Stretching zero-point energy of CdH₂

Consider the 2 bonds of CdH₂, leaving out all other motion: 1 and 2 are Cd–H (1.680 Å, a = 1.37 Å⁻¹). With Δrᵢ a bond's extension and aᵢ its Morse parameter, let xᵢ = aᵢΔrᵢ ∈ ℝ, pᵢ = −i∂/∂xᵢ and yᵢ = 1 − exp(−xᵢ). Wilson's kinetic matrix and B3LYP/def2-TZVPP force constants, rounded and without couplings under 0.4%, give symmetric matrices g and f. In cm⁻¹, H = p·gp + y·fy, with

p·gp = 31.7(p₁² + p₂²) − 0.56p₁p₂,
y·fy = 25700(y₁² + y₂²) + 950y₁y₂.

Bound its lowest eigenvalue E. All claims are about this model, not about experiment.

Bounds, including any figure marked "at least" or "at most", are rounded outwards (lower ones down, upper ones up); within lower bounds, ε and d·η/2 are rounded up, and the bonds' energies down, while the full N is shrunk slightly. The percentages below come from the printed numbers.

Uncoupled, each bond would be a Morse oscillator with energy √(gᵢᵢfᵢᵢ) − gᵢᵢ/4, in all 2·894.6768 = 1789.3536. Since |2gᵢⱼpᵢpⱼ| ≤ ε(gᵢᵢpᵢ² + gⱼⱼpⱼ²) for ε = |gᵢⱼ|/√(gᵢᵢgⱼⱼ), and likewise for f, paying for the cross terms leaves the shares (0.991, 0.991) of the gᵢᵢ and (0.981, 0.981) of the fᵢᵢ. So E ≥ 2·882.1 = 1764.2, and with one quantum in bond 1 the next level is at least 3481.27.

Completing a square with any vector field F(x) gives p·gp ≥ div F − F·g⁻¹F. Take F = N(y − η) for a matrix N with diagonal d, so that div F = Σdᵢ(1 − yᵢ), and put η = f⁻¹d/2. What remains is a quadratic form, and

E ≥ tr N − d·η/2 whenever f − Nᵀg⁻¹N ⪰ 0.

For N = diag(898.1, 898.1) that matrix has the pivots 254, 6.95, and E ≥ 1796.2 − 15.41. The choice N = √(gf) makes the matrix vanish. Its trace is half the sum of the harmonic frequencies 1796.3, 1813.7, which before their rounding is at least 1805.03521. It has d = (902.52, 902.52) and η = (0.0172, 0.0172), whose unrounded values give d·η/2 ≤ 15.55947. A rounded version that passes the test exactly is N = [902.51, 4.36; 4.36, 902.51], which gives 1789.460.

From above, take the product of exp(−bᵢ(1 − mᵢ)xᵢ + bᵢyᵢ), with b = (28.47, 28.47) and means ⟨y⟩ = m = (0.0172, 0.0172). Its energy is 886.976 (kinetic) + 887.178 (variances) + 15.487 (m·fm). Ritz's method multiplies it by polynomials in y. Each distance below is to the best opposite bound, 1789.476743 or 1789.476744, relative to the anharmonic correction 15.55947.

method | bound | distance | time
N diagonal | ≥ 1780.79 | 56% | 10 ms
N full (4 entries) | ≥ 1789.47574 | 0.0065% | 2 ms
degree 0 (1 function) | ≤ 1789.65 | 1.1% | 10 ms
degree 2 (6 functions) | ≤ 1789.4788 | 0.013% | 10 ms
degree 4 (15 functions) | ≤ 1789.476745 | 1.3×10⁻⁵% | 10 ms
degree 6 (28 functions) | ≤ 1789.476744 | 6.4×10⁻⁶% | 10 ms

Temple's inequality, with the variance 3.683×10⁻⁵ at degree 6 and the next level's bound 3481.27, gives E ≥ 1789.476743. That beats the full N. So 1789.476743 ≤ E ≤ 1789.476744 for CdH₂, and the uncoupled value is too low by at least 0.12.

Relative to the diagonal, bonds 1 and 2 are coupled by −0.009 in g and 0.018 in f, and their y's have correlation −0.014 in the Ritz state. Ignoring it costs at most 8.7 from below (N diagonal) and at most 0.18 from above (a product).

For other masses, recalculate the full N, and the Ritz value at degree 6 with b and m adapted to the new g. A deuteron on bond 1 makes g₁₁ = 16.01 and 1532.1510 ≤ E ≤ 1532.1520.

Gaps and ratios use the printed bounds unless stated. Intermediate decimals and uncertified values are each rounded from full precision. The final lower bound is from Temple's inequality. The rounded N that is printed proves less.